The monomer–dimer gas on the stacked Shastry–Sutherland lattice with two types of bond

The infinite stacked Shastry–Sutherland lattice has sites A, B, C and D in each cell (r₁,r₂,r₃). With a bare letter meaning cell 0, the bonds of type 1 are the translates of A–A(0,0,1), A–B, A–B(1,0,0), A–C, A–C(0,−1,0), B–B(0,0,1), B–D, B–D(0,−1,0), C–C(0,0,1), C–D, C–D(1,0,0) and D–D(0,0,1); those of type 2 are the translates of A–D(1,−1,0) and B–C. Dimers cover bonds, no two sharing a site, with activity 3z on type 1 and z on type 2, where z = 2. Bound the pressure p = lim (ln Z)/N per site.

Bounds are rounded outwards (lower ones down, upper ones up), and the gaps between them come from the printed numbers.

By Heilmann–Lieb the matching polynomial's roots are real, with squares x ≤ 4×18 = 72, as a path continues along bonds of total weight at most 18. So p is the mean of g(x) = ½ ln(1 + 2x), whose derivatives alternate in sign. By Godsil, ⟨xᵏ⟩ counts closed walks of length 2k on the tree of self-avoiding paths, each outward step weighted by its activity over z.

From any site, the paths of 1, 2, … steps weigh 19, 306, 4878, 75834, 1177758, and the closed walks of 2, 4, … steps 19, 19² + 6×3×16 + 18 = 667, 19³ + 2×19×306 + 6×3×16² + 18² + 4878 = 28297, then 1318591 and 64995499.
With four rings of 3 bonds per cell, of total weight 36, the mean first departs from that on the tree of all non-reversing paths at k = 3: 28351 − 6×36/4 = 28297.

For k = 0, 1, …, the moments mₖ = ⟨xᵏ⟩ begin 1, 19, 667, 28297, 1318591, 64995499, 3325892293, 174794909329. The means of (72 − x)xᵏ begin 53, 701, 19727, 718793, 29943053, 1353783635.

A Gauss, Radau or Lobatto rule replaces the spectrum by a few weighted nodes with the same moments up to order K, fixing none, one or both ends of x's range as nodes. The others are the roots of a polynomial that is orthogonal under the weight which vanishes at those ends. The rule integrates a Hermite interpolant of g, whose remainder has one sign, so rules with a node at 0 give lower bounds and the others upper bounds.
K = 1: Lobatto gives (53/72) g(0) + (19/72) g(72), so p ≥ 0.656.
   Gauss gives g(19), so p ≤ 1.832.
K = 2: Radau gives (306/667) g(0) + (361/667) g(667/19), so p ≥ 1.154.
   Radau gives 0.90177 g(701/53) + (306/3115) g(72) ≈ 1.494 + 0.244, so p ≤ 1.738.
K = 3: Lobatto gives 0.3901 g(0) + 0.5680 g(28.14) + 0.04190 g(72) ≈ 0 + 1.1496 + 0.1043, so p ≥ 1.253.
   Gauss, from the roots of 17x² − 868x + 5153, gives 0.67485 g(6.8577) + 0.32515 g(44.201) ≈ 0.9073 + 0.7305, so p ≤ 1.638.
K = 4: Radau, from the roots of 5153x² − 343285x + 4376666, gives 0.2950 g(0) + 0.4914 g(17.18) + 0.21355 g(49.439) ≈ 0 + 0.8761 + 0.4916, so p ≥ 1.367.
   Radau, from the roots of 30785x² − 1348189x + 6373298, gives 0.6068 g(5.391) + 0.37443 g(38.403) + 0.01874 g(72) ≈ 0.7484 + 0.8152 + 0.0466, so p ≤ 1.611.
K = 5: Lobatto, from the roots of x² − 59.37x + 645.3, gives 0.26496 g(0) + 0.46680 g(14.33) + 0.25967 g(45.04) + 0.0085715 g(72) ≈ 0 + 0.791 + 0.586 + 0.021, so p ≥ 1.398.
   Gauss, from the roots of 23913x³ − 1966684x² + 39387782x − 113255791, gives 0.48873 g(3.4423) + 0.3620 g(26.11) + 0.14926 g(52.687) ≈ 0.5046 + 0.7194 + 0.3483, so p ≤ 1.573.

Gaps are relative to the last row's midpoint, p ≈ 1.50, and K = 9 is skipped.
K | p ≥ | p ≤ | gap/p
6 | 1.439 | 1.561 | 8.1%
7 | 1.452 | 1.543 | 6.1%
8 | 1.470 | 1.537 | 4.5%
10 | 1.485 | 1.524 | 2.6%
These rules and 10 exact moments took 2 s. The Mayer series begins 19 − 667 + 113188/3 − 2637182 ≈ −2.600×10⁶, with growing terms. At K = 8, knowing only x ≤ 144 gives p ≤ 1.540, and having no ceiling p ≤ 1.543, which multiply the gap by 1.0 and 1.1.

The covered share of the sites is ρ = ⟨zx/(1 + zx)⟩. Its derivatives in x alternate too, and the rules without the top node are Padé approximants. These are the first few.
ρ ≤ 19z/(1 + 19z) ≤ 0.9744
ρ ≥ 361z/(19 + 667z) ≥ 0.5336
ρ ≤ (323z + 5153z²)/(17 + 868z + 5153z²) ≤ 0.9506
ρ ≥ (97907z + 3085364z²)/(5153 + 343285z + 4376666z²) ≥ 0.6889
ρ ≤ (454347z + 21417025z² + 113255791z³)/(23913 + 1966684z + 39387782z² + 113255791z³) ≤ 0.9299
K = 10 gives 0.818 ≤ ρ ≤ 0.896. The Bethe approximation, which ignores rings, gives p ≈ 1.5039, and that is not excluded by the bounds.